The band edge of a layered potential

(a) A particle on the line has H = −d²/dx² + V (ħ²/2m = 1). V is periodic, and each period has layers of widths w = (1/2, 1/4, 1/2) and heights h = (0, 4, 3). Enclose the bottom E₀ of the spectrum.
(b) As in (a), with h = (0, 6, 3).

Bounds are rounded outwards (lower ones down, upper ones up), the free gap is rounded down, and the rank-one test's sum is rounded up. Percentages come from the rounded numbers as printed.

(a) The bottom belongs to a periodic function, and H ≥ V + W′ − W² for any W. The mean of V is μ = (1 + 3/2)/(5/4) = 2, an upper bound. With W′ = μ − V, W passes the interfaces at 0, 1, 1/2, 0 plus a constant, so centring it gives E₀ ≥ 2 − (1/2)² = 7/4 = 1.75.

On one period −d²/dx² ≥ Δ(1 − |1⟩⟨1|), with Δ ≤ 4π²/(Σw)², the free gap, and |1⟩ the normalized constant. By Cauchy–Schwarz, H ≥ E if E < Δ and Σw/(h + Δ − E) ≤ Σw/Δ. Here 64π²/25 > 25 = Δ, and E = 47/25 passes the rank-one test: 25/1156 + 25/2712 + 25/1306 ≤ 0.049988 ≤ 1/20. So E₀ ≥ 47/25 = 1.88.

For an upper bound let g be periodic with mean zero and g″ = V − μ, so that ∫Vg = −∫g′². At depth t in each layer, the first-order correction is
  g = 1/32 + 9t/20 − t²: ∫g′² = 103/2400, ∫g² = 311/153600
  g = 1/160 − 11t/20 + t²: ∫g′² = 133/4800, ∫g² = 57/102400
  g = −11/160 − t/20 + t²/2: ∫g′² = 73/2400, ∫g² = 191/153600
In all ∫g′² = 97/960, ∫g² = 47/12288 and ∫(V − μ)g² = −13/7680. So 1 + g gives E₀ ≤ 2 + (−97/960 − 13/7680)/(5/4 + 47/12288) < 1.918064.

So 1.880000 ≤ E₀ ≤ 1.918064, a gap of 46% of the depth below V's mean (0.0820). Numerically (uncertified) E₀ ≈ 1.9180252. On the same scale the lower bounds 1.750000 and 1.880000 miss it by 205% and 46%, and the upper bounds 2.000000 and 1.918064 by 100% and 0.047%.

(b) The mean of V is μ = (3/2 + 3/2)/(5/4) = 12/5, an upper bound. With W′ = μ − V, W passes the interfaces at 0, 6/5, 3/10, 0 plus a constant, so centring it gives E₀ ≥ 12/5 − (3/5)² = 51/25 = 2.04.

Here 64π²/25 > 25 = Δ, and E = 11/5 passes the rank-one test: 5/228 + 5/576 + 5/258 ≤ 0.0499903 ≤ 1/20. So E₀ ≥ 11/5 = 2.2.

At depth t in each layer, the first-order correction is
  g = 9/160 + 9t/20 − 6t²/5: ∫g′² = 57/800, ∫g² = 729/256000
  g = −3/160 − 3t/4 + 9t²/5: ∫g′² = 63/1600, ∫g² = 789/512000
  g = −3/32 + 3t/20 + 3t²/10: ∫g′² = 39/800, ∫g² = 369/256000
In all ∫g′² = 51/320, ∫g² = 597/102400 and ∫(V − μ)g² = −27/64000. So 1 + g gives E₀ ≤ 12/5 + (−51/320 − 27/64000)/(5/4 + 597/102400) < 2.27276.

So 2.20000 ≤ E₀ ≤ 2.27276, a gap of 57% of the depth below V's mean (0.127). Numerically (uncertified) E₀ ≈ 2.272556. On the same scale the lower bounds 2.04000 and 2.20000 miss it by 183% and 57%, and the upper bounds 2.40000 and 2.27276 by 100% and 0.16%.